Thermal correlation of the spin-½ XY antiferromagnet on the two-leg ladder at T = 5

The infinite two-leg ladder has sites A and B in each cell (x). The bonds are A–A(1), A–B, B–B(1) and their translates, where a bare letter means cell 0. Each site has Pauli matrices X, Y, Z, and H is the sum of XᵢXⱼ + YᵢYⱼ over bonds. Bound ⟨X₁X₂⟩, where spin 1 is on A and spin 2 is on A(1), in any equilibrium state at temperature T = 5 that has all of H's symmetries.

Bounds are rounded outwards (lower ones down, upper ones up), unless marked "about". Gaps come from the printed numbers.

In equilibrium no local operator a can lower the free energy, which gives the energy–entropy balance ⟨a†[H,a]⟩/T ≥ ⟨a†a⟩ ln(⟨a†a⟩/⟨aa†⟩). The right side is convex, and so at least its tangent (1 + t)⟨a†a⟩ − c⟨aa†⟩ whenever c ≥ eᵗ.

Number the nearby sites 3 = A(−1), 4 = B, 5 = A(2), 6 = B(1). Then [H, X₁] = −2iZ₁Y₂ − 2iZ₁Y₃ − 2iZ₁Y₄ and [H, Z₁] = −2iY₁X₂ − 2iY₁X₃ + 2iX₁Y₂ + 2iX₁Y₃ − 2iY₁X₄ + 2iX₁Y₄, and so on. Symmetry, with complex conjugation, reduces the averages needed below to m₁ = ⟨X₁X₂⟩, m₂ = ⟨Z₁Z₂⟩, m₃ = ⟨X₁X₄⟩, m₄ = ⟨X₂X₃⟩ and m₅ = ⟨X₂X₄⟩. Each inequality is scaled to whole numbers.

For a lower bound:
a = X₂ − X₁ − iY₁Z₂ + iZ₁Y₂ has ⟨a†a⟩ = 4 − 8m₁ − 4m₂, ⟨aa†⟩ = 4 + 4m₂ and ⟨a†[H,a]⟩ = 8 − 32m₁ − 8m₂ − 16m₃ + 16m₄ + 16m₅, and with t = 3/2, c = 9/2 gives 12 + 17m₁ + 33m₂ − 4m₃ + 4m₄ + 4m₅ ≥ 0.
a = Z₂ − iX₁Y₂ + iY₁X₂ − Z₁ has ⟨a†a⟩ = 4 − 8m₁ − 4m₂, ⟨aa†⟩ = 4 + 8m₁ − 4m₂ and ⟨a†[H,a]⟩ = 16 − 48m₁ − 16m₂ − 16m₃ + 16m₄ + 16m₅, and with t = 3/2, c = 9/2 gives 7 + 29m₁ − 7m₂ − 2m₃ + 2m₄ + 2m₅ ≥ 0.
Added with weights 1, 5, these make 47 + 162m₁ − 2m₂ − 14m₃ + 14m₄ + 14m₅ ≥ 0. As no m exceeds 1 in size, m₁ ≥ −91/162, about −0.562.

For an upper bound:
a = X₁X₂ + Y₁Y₂ + Z₁Z₂ has ⟨a†a⟩ = 3 − 4m₁ − 2m₂, ⟨aa†⟩ = 3 − 4m₁ − 2m₂ and ⟨a†[H,a]⟩ = −16m₁ − 16m₃ + 16m₄ + 16m₅, and with t = 0, c = 1 gives −m₁ − m₃ + m₄ + m₅ ≥ 0.
a = X₂ − X₁ + iY₁Z₂ − iZ₁Y₂ has ⟨a†a⟩ = 4 + 4m₂, ⟨aa†⟩ = 4 − 8m₁ − 4m₂ and ⟨a†[H,a]⟩ = −8 − 16m₁ − 8m₂ − 16m₃, and with t = 1/4, c = 9/7 gives −51 − 472m₁ − 411m₂ − 112m₃ ≥ 0.
a = Z₂ + iX₁Y₂ − iY₁X₂ − Z₁ has ⟨a†a⟩ = 4 + 8m₁ − 4m₂, ⟨aa†⟩ = 4 − 8m₁ − 4m₂ and ⟨a†[H,a]⟩ = −16 − 48m₁ + 16m₂ − 16m₃ − 16m₄ − 16m₅, and with t = 1/2, c = 5/3 gives −19 − 262m₁ + 19m₂ − 24m₃ − 24m₄ − 24m₅ ≥ 0.
Added with weights 444, 1, 19, these make −412 − 5894m₁ − 50m₂ − 1012m₃ − 12m₄ − 12m₅ ≥ 0. As no m exceeds 1 in size, m₁ ≤ 337/2947, about 0.114.

Imposing this for every a on k connected sites, at 12 equally spaced t up to ±1.1, with stationarity and positive density matrices on k + 1 sites, is a semidefinite program. Gaps are relative to the size of a 14-site cluster's uncertified −0.19.
k | shapes of k sites | unknown averages | m₁ ≥ | m₁ ≤ | gap | time
1 | 1 | 4 | −1.000 | 0.504 | 792% | 0.3 s
2 | 2 | 8 | −0.391 | −0.064 | 172% | 0.2 s
3 | 2 | 57 | −0.314 | −0.107 | 109% | 1 s

At k = 3, the range is [−0.699, 0.699] without the balance inequalities, [−0.681, −0.098] with only the negative t, [−0.315, −0.091] with only the positive t, and [−0.337, −0.105] with four t up to ±0.9. Leaving out stationarity changes neither end by as much as 0.001. At other temperatures, with the t spaced to suit, it is [−0.056, −0.044] at T = 20, [−0.126, −0.076] at T = 10, [−0.628, −0.103] at T = 5/2 and [−0.688, −0.059] at T = 5/4.